A spin-1 Coulomb problem with Weyl spin–orbit coupling

In effective atomic units, H = ½p² + 0.4S·p − 1/r, with spin-1 matrices S. Enclose E, the second level with total angular momentum J = 1, in the 3D continuum.

Bounds are rounded outwards (lower ones down, upper ones up), and each ε up to which W ≥ 0 is proved is rounded down. Gaps and percentages come from the printed numbers.

Without the attraction, H₀ has the lowest band ½p² − √((0.4p_x)² + (0.4p_y)² + (0.4p_z)²). Its minimum is at |p| = 0.4, where the energy is E₀ = −0.4²/2 = −0.08.

Giving 0.275p² to the attraction puts its second level in this sector, n = 2, at −0.125/0.55. Then the band of H₀ − 0.275p² starts at −0.4²/0.9 = −8/45. Together, E ≥ −0.4051.

To prove E ≥ ε, show that H − ε has at most one negative eigenvalue. For a share t of the kinetic energy, write H − ε = [t(p² + λ²)/2 − 1/r] + W. The bracket is diagonal in the Sturmians, which are Coulomb functions with the common exponent λ and ⟨1/r⟩ = 1, here times i^ℓ. Its entries are tλn − 1, with n = radial nodes + ℓ + 1, so only the first few are negative. If W ≥ 0, then W ≥ WP(PWP)⁻¹PW for any projector P (Aronszajn), and with P on a few Sturmians that leaves a finite matrix.

Now P takes all Sturmians with n ≤ N. The upper bound is Rayleigh–Ritz's in the same shells, with its own λ, and both are checked in interval arithmetic.
N | functions | λ | t | lower | upper | gap/binding | seconds, given λ
2 | 3 | 0.8 | 0.49 | −0.314 | −0.12 | 1.1 | 0.008
3 | 6 | 0.7 | 0.48 | −0.272 | −0.219 | 0.31 | 0.008
5 | 12 | 0.7 | 0.44 | −0.25179 | −0.2499 | 0.011 | 0.008
7 | 18 | 0.7 | 0.44 | −0.251041 | −0.250995 | 2.7e-4 | 0.008
10 | 27 | 0.7 | 0.44 | −0.25102497 | −0.25102485 | 7.0e-7 | 0.008
The binding energy obeys 0.17102485 ≤ E₀ − E ≤ 0.17102497, and relative gaps use its lower end. The earlier lower bound falls short of the best upper one by 90% (shared kinetic energy).

At N = 7 and λ = 0.7, a small t leaves more Sturmians with tλn < 1, and a large t makes W ≥ 0 fail sooner:
t | 1/(tλ) | W ≥ 0 is proved up to ε = | lower
0.04 | 35.7 | −0.0932 | none found
0.1 | 14.3 | −0.1134 | none found
0.2 | 7.14 | −0.1490 | −0.25193
0.44 | 3.25 | −0.2507 | −0.251041
0.71 | 2.01 | −0.4499 | −0.450

The best Ritz function's moments (uncertified) are ⟨1/r⟩ ≈ 0.282, ⟨r⟩ ≈ 4.84 and ⟨S·p⟩ ≈ −0.550. The weights of ℓ = 0, 1 and 2 are 0.5210, 0.4057 and 0.0733.

Other levels, bounded the same way:
sector | level | lower | upper | level − E ≥ | ≤
J = 2 | 1 | −0.29020 | −0.29019 | −0.03918 | −0.03916
J = 3 | 1 | −0.21201 | −0.21200 | 0.03901 | 0.03903
J = 1 | 1 | −0.64965 | −0.64964 | −0.39863 | −0.39861

Varying a factor on the coupling:
factor | E₀ | binding at least | at most
0.3 | −0.0072 | 0.13164 | 0.13165
0.7 | −0.0392 | 0.15293 | 0.15294
1 | −0.08 | 0.17102 | 0.17103
1.4 | −0.1568 | 0.19415 | 0.19416